Inner projections for two electrons on a 3-sphere

Two electrons on the surface of a 3-sphere in ℝ⁴ have H = −½(∇₁² + ∇₂²) + V, with V = 8/r along the chord r, for unit radius. For a radius of 8 bohr the energy is E/64 hartree. E is the second level of symmetry ³D°, whose states are functions of r times (x₁y₂ − x₂y₁)(z₁ + z₂) + (x₁z₂ − x₂z₁)(y₁ + y₂).

Bounds are rounded outwards (lower ones down, upper ones up). Gaps come from the printed numbers.

Write the state as f(r) times the free state with orbital momenta 1 and 2. On f, H = 11/2 + K + V, and means ⟨…⟩ have the weight r⁴(4 − r²)^(5/2) on [0, 2]. Here Krᵏ = ¼k(k + 10) rᵏ − k(k + 3) rᵏ⁻², so Kr = −4/r + (11/4)r and Kr² = −10 + 6r². Its levels are 0, 6, 14, 24, … ⟨Krᵏ⟩ = 0 and ⟨r⟩ = μ = (8192/2079)/π ≈ 1.254254 give ⟨r⁻¹⟩ = (11/16)μ, ⟨r²⟩ = 5/3, ⟨r³⟩ = (24/13)μ, ⟨r⁴⟩ = 10/3 and ⟨r⁵⟩ = (256/65)μ.

Schwarz's inequality gives V ≥ |g⟩⟨g|/⟨g²/V⟩ for any g. Choosing g = (K − ε)f makes this weaker repulsion solvable: it lifts as many of K's levels above ε as the quadratic form G = ⟨fg⟩ + ⟨g²/V⟩ has negative directions. Try f = 1 − (3/5)r², with Kf = 6 − (18/5)r² and 1/V = r/8:
⟨f²⟩ = ⟨1 − (6/5)r² + (9/25)r⁴⟩ = 1 − 2 + 6/5 = 1/5
⟨rf²⟩ = ⟨r − (6/5)r³ + (9/25)r⁵⟩ = μ − (144/65)μ + (2304/1625)μ = (329/1625)μ.
So G ≈ 0.031742(ε − 6)² − 0.20000(ε − 6), negative from 6.000 to 12.301. Hence E − 11/2 ≥ 12.300.

At ε = 13.16, one of two levels must be lifted:
f = 1 + 2.75r − 2.51r²
g = −11/r + 11.94 − 28.6275r + 17.9716r²
⟨fg⟩ ≈ −8.63382
⟨g²/V⟩ ≈ 8.63292.
G ≈ −0.00090 < 0, so E − 11/2 ≥ 13.16. Bazley's projection on 2, 3, 4, 8 and 16 of K's eigenfunctions gives 13.093, 13.170, 13.187, 13.1979 and 13.19906.

Building f from the first n of 1, r, r², …, with Rayleigh–Ritz in the same, encloses E − 11/2. Gaps are relative to V's shift of this level, about 7.20.
n | lower | upper | gap | time
3 | 13.16 | 13.31 | 2.1% | 10 ms
4 | 13.1979 | 13.1998 | 0.026% | 20 ms
6 | 13.1991701268 | 13.1991701285 | 2.4×10⁻⁸% | 20 ms
So 18.6991701268 ≤ E ≤ 18.6991701285.